The ground-state spin of Ni₆Cr₂ as an 8-site fragment of the triangular lattice

Sites 1, 2, 4, 6, 7, 8 are Ni²⁺ (s = 1); sites 3, 5 are Cr³⁺ (s = 3/2). H = Σ J Sᵢ·Sⱼ over 11 bonds (model values, cm⁻¹):
J = 20 on 1–3, 2–5
J = 16 on 3–6, 5–7
J = 12 on 4–6, 4–7, 6–7, 6–8, 7–8
J = −4 on 3–4, 4–5
Without diagonalizing, which total spin from 0 to 9 has the least energy E(S)? M is the total Sᶻ.

Bounds are rounded outwards (lower ones down, upper ones up). Differences and the percentage come from the printed bounds.

Lieb–Mattis fails on the loop 4–6–7–4, with its 3 antiferromagnetic bonds. A best collinear state turns 3, 4, 5, 8 down and frustrates 6–7, for an energy −180 + 2×12 = −156 and |M| = 1.

S(A) sums the spins on the sites A, and a ⊗ b → c gives the sizes of two spins and of their sum. In a coupled state Sᵢ acts as gᵢS(A) (projection theorem), with g = 1 at first. Joining A to B adds the energy K times the product S(A)·S(B), where K = Σ J gᵢgⱼ over the bonds between them:
  Align S(1,6) to 2: g = 1/2.
  Align S(2,7) to 2: g = 1/2.
  Align S(4,8) to 2: g = 1/2.
  S(1,6) with S₃, 2 ⊗ 3/2 → 1/2: product (0.75 − 6 − 3.75)/2 = −4.5, K = 20×(1/2) + 16×(1/2) = 18, energy −81; g scales by (6 − 4.5)/0.75 = 2 and −1.
  S(1,3,6) with S(4,8), 1/2 ⊗ 2 → 3/2: product (3.75 − 0.75 − 6)/2 = −1.5, K = −4×(−1)×(1/2) + 2×12×(1/2) = 14, energy −21; g scales by (0.75 − 1.5)/3.75 = −1/5 and 6/5.
  S(1,3,4,6,8) with S₅, 3/2 ⊗ 3/2 → 3: product (12 − 3.75 − 3.75)/2 = 2.25, K = −4×(3/5) = −2.4, energy −5.4; g scales by 1/2 and 1/2.
  S(1,3,4,5,6,8) with S(2,7), 3 ⊗ 2 → 1: product (2 − 12 − 6)/2 = −8, K = 2×12×(3/10)×(1/2) + 20×(1/2)×(1/2) + 16×(1/2)×(1/2) + 12×(−1/10)×(1/2) = 12, energy −96.
So min E ≤ −81 − 21 − 5.4 − 96 = −203.4, with S = 1. A matrix-product state certifies E(1) ≤ −214.08. Any sector with a lower bound above that is out.

Split H − 30M into solvable pieces, whose minima add up to a lower bound. M′ is a piece's own M:
  16 S₁·S₃ − 24M′ is least at 1 ⊗ 3/2 → 1/2: 16×(−2.5) − 24×(1/2) = −52; likewise S₂·S₅
  −4 S₃·S₄ is least at 3/2 ⊗ 1 → 5/2: 4×(−1.5) = −6; likewise S₄·S₅
  12 S₃·S₆ is least at 3/2 ⊗ 1 → 1/2: 12×(−2.5) = −30; likewise S₅·S₇
  4 S₃·S(1,6) − 6M′ is least at 3/2 ⊗ 2 → 1/2: 4×(−4.5) − 6×(1/2) = −21; likewise S₅·S(2,7)
  6 S₆·S(4,8) − 12M′ is least at 1 ⊗ 2 → 1: 6×(−3) − 12×1 = −30; likewise S₇·S(4,8)
  3 S(4,6,7)² − 6M′ is least at spin 0: 3×0 − 6×0 = 0
  3 S(6,7,8)² − 6M′ is least at spin 0: 3×0 − 6×0 = 0
Bonds in several pieces get their full J: 16 + 4 = 20 on 1–3; 12 + 4 = 16 on 3–6; 2×6 = 12 on 4–6, 6–7, 6–8 (and bonds equivalent by symmetry). The pieces' fields total 24 + 6 = 30 on 1, 2, 3, 5; 2×12 + 6 = 30 on 4, 8; 12 + 3×6 = 30 on 6, 7. Subtract the squares' s(s+1) terms, 36. The sum is −2×52 − 2×6 − 2×30 − 2×21 − 2×30 − 36 = −314, so at M = S, E(S) ≥ −314 + 30S. That reaches −214.08 at S ≈ 3.33, and excludes S ≥ 4.

A moment bound minimizes ⟨H⟩ requiring only ⟨O†O⟩ ≥ 0 for spin polynomials O of a given degree (at degree 3, scalars and vectors on connected sites), and that S² acts as S(S+1) in the moments used. Optimality adds two facts about a sector's lowest state: ⟨[H, Sᵢ·Sⱼ×Sₖ]⟩ = 0, and ⟨[O, [H, O]]⟩ ≥ 0 for O = Σ c Sᵢ·Sⱼ. Certified bounds on E(S) (costs are for S = 1), with a dash where one wasn't run:
S | multiplets | degree 1 (16 moments, <0.1 s) ≥ | degree 2 (230, 0.1 s) ≥ | + optimality (230, 0.3 s) ≥ | + degree 3 (767, 1 s) ≥ | trial ≤
0 | 120 | −258.60 | −195.04 | −194.77 | −193.03 | −192.73
1 | 316 | −288.16 | −214.91 | −214.72 | −214.15 | −214.08
2 | 405 | −275.20 | −201.81 | −201.33 | −198.84 | −197.33
3 | 379 | −255.73 | −180.79 | – | – | –
The spins not listed are already excluded.

Degree 1 removes none; degree 2 removes S = 0, 2 and 3. E(1) is enclosed to 0.07 cm⁻¹ (0.033% of 214.08). So the ground state has S = 1, as the collinear state suggests. The lowest level of another spin lies between −198.84 + 214.08 = 15.24 and −197.33 + 214.15 = 16.82 cm⁻¹ higher.

Uncertified mean ⟨Sᶻᵢ⟩ at M = S = 1 in the last relaxation (trial state in brackets): −0.37 (−0.37) on {1,2}, 0.64 (0.64) on {3,5}, 0.66 (0.66) on {4}, −0.45 (−0.45) on {6,7}, 0.69 (0.69) on {8}. Over all sites they add up to M, apart from rounding.